Temple and Schur bounds for Fe₄ as a square with coupled diagonals

All 4 sites are Fe³⁺ (s = 5/2). H = Σ J Sᵢ·Sⱼ over 6 bonds (model values, cm⁻¹):
J = 40 on 1–4
J = 35 on 1–2
J = 34 on 3–4
J = 30 on 2–3
J = 10 on 1–3, 2–4
Bound E(S), the lowest energy of total spin S, and find the ground state's spin.

Bounds are rounded outwards (lower ones down, upper ones up), and the squared elements w and the terms of Schur's sum are rounded up. Errors and differences come from the printed numbers.

With S(…) summing spins, H is H₀ = 10 S₁·S₃ + 10 S₂·S₄ + 34 S(1,3)·S(2,4) plus V = S₁·S₂ + 6 S₁·S₄ − 4 S₂·S₃. If S(1,3) and S(2,4) have spins a and b, H₀ has Kambe's levels ε = −12 a(a+1) − 12 b(b+1) + 17 S(S+1) − 175. Piece by piece,
  S₁·S(2,4) ≥ −(5/2)×(5 + 1) = −15
  5 S₁·S₄ ≥ −5×(5/2)×(5/2 + 1) = −43.75
  −4 S₂·S₃ ≥ −4×(5/2)×(5/2) = −25
Pairs in several pieces get their full J: 5 + 1 = 6 on 1–4. So V ≥ −15 − 43.75 − 25 = −83.75.

By Weyl, a sector's nth level is at least its nth ε − 83.75; ρ is this bound for n = 2. Its first Kambe state has ⟨H⟩ = η ≥ E, where each bond of V adds J × projection factors × the dot product of the groups it joins. V's squared elements w to other states follow from 6j symbols, and only nonzero ones are listed. Temple gives E ≥ η − Σw/(ρ − η) if η < ρ. The Schur complement gives E ≥ L if L < ρ and Σ w/(ε − 83.75 − L) ≤ η − L.

S = 0, 6 multiplets: (a, b) = (5, 5) at ε = −895, (4, 4) at −655, (3, 3) at −463, (2, 2) at −319, …
  η = −895 + 1×(1/2)×(1/2)×(−30) + 6×(1/2)×(1/2)×(−30) − 4×(1/2)×(1/2)×(−30) = −917.5, and ρ = −738.75.
  To (4, 4) at −655: w = (1 − 6 + 4)²×275/144 < 1.91
  Temple: E ≥ −917.5 − 1.91/178.75 ≥ −917.51069.
  Schur: L = −917.51069 works, as 1.91/178.76069 ≤ 0.010685 ≤ 0.01069.

S = 1, 15 multiplets: (a, b) = (5, 5) at ε = −861, (4, 5) at −741, (5, 4) at −741, (4, 4) at −621, …
  η = −861 + 1×(1/2)×(1/2)×(−29) + 6×(1/2)×(1/2)×(−29) − 4×(1/2)×(1/2)×(−29) = −882.75, and ρ = −824.75.
  To (4, 5) at −741: w = (1 + 6 + 4)²×3/8 = 45.375
  To (5, 4) at −741: w = (1 − 6 − 4)²×3/8 = 30.375
  To (4, 4) at −621: w = (1 − 6 + 4)²×11/6 < 1.83334
  Temple: E ≥ −882.75 − 77.58334/58 ≥ −884.08765.
  Schur: L = −884.03789 works, as 45.375/59.28789 + 30.375/59.28789 + 1.83334/179.28789 ≤ 0.76533336 + 0.5123306 + 0.01022568 = 1.28788964 ≤ 1.28789.

Diagonalization certifies −917.5077163 ≤ E(0) ≤ −917.5077162. Errors from that upper end, relative to η − E ≈ −917.5 + 917.5077162 = 0.0077162, with Schur and Ritz keeping the lowest Kambe states exactly:
  Weyl: ≥ −978.75 (793685%)
  Temple: ≥ −917.51069 (39%)
  1 state: ≥ −917.51069 (39%), ≤ −917.5 (100%)
  2 states: ≥ −917.5077164 (<0.01%), ≤ −917.5077158 (<0.01%)
Second-order perturbation theory, −917.5 − 1.91/240 ≈ −917.50796, is too low by 3.2% of η − E.

For other spins Weyl gives E(2) ≥ −876.75 from (5, 5), E(3) ≥ −774.75 from (5, 5), E(4) ≥ −638.75 from (5, 5), and no less for the rest. So S = 0 is lowest, by between −884.03789 + 917.5077162 = 33.4698262 and −882.75 + 917.5077163 = 34.7577163 cm⁻¹.